Rydberg blockade on an 8-site patch of the triangular lattice, at detuning Δ = 1

8 atoms sit on a triangular grid of spacing 1:
 1   2   3   4
   5   6   7   8
A radius of 1.3 blockades 13 pairs: 1–2, 1–5, 2–3, 2–5, 2–6, 3–4, 3–6, 3–7, 4–7, 4–8, 5–6, 6–7, 7–8. No such pair may be doubly excited. In units of half the Rabi frequency, H = −Σ σˣᵢ − Δk on the allowed configurations, where k counts excited atoms and Δ = 1. Bound the lowest energy E₀.

Bounds, including those on Hψ/ψ, ⟨k⟩ and the cliques' levels, are rounded outwards (lower ones down, upper ones up). Widths come from the printed bounds.

Keeping the blockade only inside the cliques {1,5}, {2,3,6}, {4,7,8} enlarges the space, which can only lower the energy. Each clique is then a superatom whose drive grows as √size, with lowest level −(1 + √(1 + 4×3))/2 > −2.303 and −(1 + √(1 + 4×2))/2 = −2, so E₀ ≥ −2×2.303 − 2 = −6.606.

Off-diagonal elements are ≤ 0, so E₀ ≥ min Hψ/ψ for any ψ > 0 (Barta). The N(k) configurations with k excitations leave at most F(k) atoms free to be excited. Take ψ = 0.83ᵏ. Then Hψ/ψ (last column) is lowest for an excited set that leaves the most free:
k | N | such a set | its free atoms | F | −k/0.83 − k − 0.83F ≥
0 | 1 | {} | {1…8} | 8 | −6.64
1 | 8 | {1} | {3,4,6,7,8} | 5 | −6.36
2 | 15 | {1,6} | {4,8} | 2 | −6.07
3 | 4 | {1,3,8} | {} | 0 | −6.62
So this ψ gives E₀ ≥ −6.64. From above, ψ = 0.8ᵏ weights the rows by N×0.64ᵏ ≈ 1, 5.12, 6.14, 1.05. The unrounded weights give ⟨k⟩ ≥ 1.543, so E₀ ≤ −(1 + 2/0.8)⟨k⟩ ≤ −5.40.

Now let ψ be any function of k. Barta gives E₀ ≥ −6.3 if every ratio r(k) = ψ(k+1)/ψ(k) has F(k)r(k) ≤ 6.3 − k − k/r(k−1). Rounding each down:
  r(0) = 6.3/8 → 0.7875
  r(1) = (6.3 − 1 − 1/0.7875)/5 → 0.806
  r(2) = (6.3 − 2 − 2/0.806)/2 → 0.9093
and finally 6.3 − 3 − 3/0.9093 ≈ 0.00076 ≥ 0. This is a tridiagonal eigenproblem with squared off-diagonals (k+1)F(k) = 8, 10, 6. Rayleigh's upper bound replaces F(k) by its mean (k+1)N(k+1)/N(k), giving 8, 2²×15/8 ≈ 7.50, 3²×4/15 ≈ 2.40.

Or each excited atom brings its own factor:
atoms | neighbours | factor | true occupation ≈
1, 8 | 1: {2,5} | 0.9 | 0.49
4, 5 | 4: {3,7,8} | 0.9 | 0.13
2, 7 | 2: {1,3,5,6} | 0.46 | 0.03
3, 6 | 3: {2,4,6,7} | 0.9 | 0.27
Of the 28 configurations, none is worse than the first of these three:
  {2,7} excited, none free: −2 − 2/0.46 ≥ −6.348
  {1,4,6} excited, none free: −3 − 3/0.9 ≥ −6.334
  {1,3,8} excited, none free: −3 − 3/0.9 ≥ −6.334
So E₀ ≥ −6.348, against −6.64 with one factor.

Barta's and Rayleigh's bounds, each optimized separately, with parameters counted after symmetry and widths relative to the 2.695 that driving provably gains below −3:
  ψ(k), from the two tridiagonal eigenvalues (3 parameters): [−6.2998, −5.4681], 31%
  a factor per excited atom (4 parameters): [−6.3298, −5.6578], 25%
  × a function of k (6 parameters): [−6.0261, −5.6698], 13%
  × a factor per free atom (9 parameters): [−5.7477, −5.6931], 2.0%
  × pair factors at distance 2 in the blockade graph (11 parameters): [−5.7135, −5.6939], 0.73%
  eigenvector (all 28 configurations): [−5.6951, −5.6950]

Eigenvectors also give E₀ ≥ −5.2537 at Δ = 0.75 and −6.1773 at 1.25. By concavity in Δ, the ground state's ⟨k⟩ lies between 4(5.695 − 5.2537) = 1.7652 and 4(6.1773 − 5.695) = 1.9292.